A one-dimensional complex ABC with contact forces

The real line holds one particle A of mass 9 and charge −1, one particle B of mass 1 and charge 1 and one particle C of mass 3 and charge 1. H = Σpᵢ²/2mᵢ + Σgᵢⱼδ(xᵢ − xⱼ) over three pairs (ħ = 1), with the charges' products g(AB) = −1, g(AC) = −1 and g(BC) = 1. Is ABC stable, and where is the bottom E of its spectrum?

Decimal bounds, including those on the margin of stability, are rounded outwards (lower ones down, upper ones up). Percentages come from the printed bounds.

A pair of reduced mass μ has the cusp exp(−κ|x|), with κ = −μg: κ(AB) = 1 × 9/10 = 9/10, κ(AC) = 1 × 9/4 = 9/4 and κ(BC) = −1 × 3/4 = −3/4. So AB is bound at −½ × 9/10 × 1 = −9/20 and AC is bound at −½ × 9/4 × 1 = −9/8.

Hall–Post: the internal kinetic energy is the sum of the pairs' relative ones with weights (mᵢ + mⱼ)/13, and each weight divides that pair's energy. Dropping the BC repulsion leaves E ≥ −(9/20)/(10/13) − (9/8)/(12/13) = −1443/800 ≥ −1.8038.

Barta: E is at least the least Hψ/ψ of any positive ψ. The product ψ of the three cusps cancels every δ, and decays in each gap at the rate a = Σκ of the pairs spanning it. With vᵢ = −∂ᵢ ln ψ/mᵢ, the three orderings up to reflection have
ordering | a | v | Hψ/ψ = −Σ½mv² | probability
ABC | 63/20, 3/2 | −7/20, 33/20, 1/2 | −441/800 − 1089/800 − 3/8 = −183/80 | 1/32
ACB | 63/20, 3/20 | −7/20, 1, 3/20 | −441/800 − 3/2 − 9/800 = −33/16 | 5/16
BAC | 3/20, 3/2 | −3/20, −3/20, 1/2 | −9/800 − 81/800 − 3/8 = −39/80 | 21/32
The least value, in ABC, proves E ≥ −183/80 = −2.2875. The probabilities go as 1/Πa, and averaging gives E ≤ −663/640 ≤ −1.0359.

The v need not be a gradient. Squaring ∂ᵢ + mᵢvᵢ proves E ≥ −max Σ½mv² whenever the separation speeds of two neighbours, before and after their exchange, add up to at least −2g: 2 for AB, 2 for AC and −2 for BC. The optimum rounds to this, with v reversed and negated in mirror images.
ordering | v | Σ½mv²
ABC | −0.19, 1.44, 0.11 | 1.2174
ACB | −0.27, 0.77, 0.1 | 1.2224
BAC | −0.56, −0.19, 0.77 | 1.2086
In BAC, for instance, BA has 0.37 + 1.63 = 2 with ABC and AC has 0.96 + 1.04 = 2 with BCA. Hence E ≥ −1.2224.

For an upper bound, let the rate in a gap depend freely on the two groups that it separates: a = 2.7 for A–BC, 0.23 for B–AC and 2 for C–AB.
ordering | probability, rounded to sum to 1 | v | Σ½mv² | contacts Σga
ABC | 0.0466 | −0.3, 0.7, 2/3 | 1.317 | −2.7 + 2 = −0.7
ACB | 0.4057 | −0.3, 247/300, 0.23 | 1.448 | −2.7 + 0.23 = −2.47
BAC | 0.5477 | −0.23, −59/300, 2/3 | 0.8672 | −0.23 − 2 = −2.23
The unrounded entries give E ≤ −1.1321, and sums of 3, 8 and 24 such functions give −1.1454, −1.1588 and −1.1602 (0.42 s).

Against E ≤ −1.1602, relative gaps are 55% for Hall–Post, 97% for Barta and 4.8% for the unrounded v, whose bound is −1.2156 (6 ms). Dropping the BC repulsion lowers that to −1.584. Uncertified, the optimum's multipliers (and the trial state) give probability 0.438 (0.510) to BAC, 0.420 (0.431) to ACB and 0.142 (0.059) to ABC, while ⟨δ⟩ is 0.49 (0.33) for AB, 2.02 (2.18) for AC and 0.09 (0.18) for BC.

Thresholds are −9/8 for B + AC, −9/20 for C + AB and 0 for A + BC. So ABC is stable, by at least 0.0352 and at most 0.0906, against B + AC.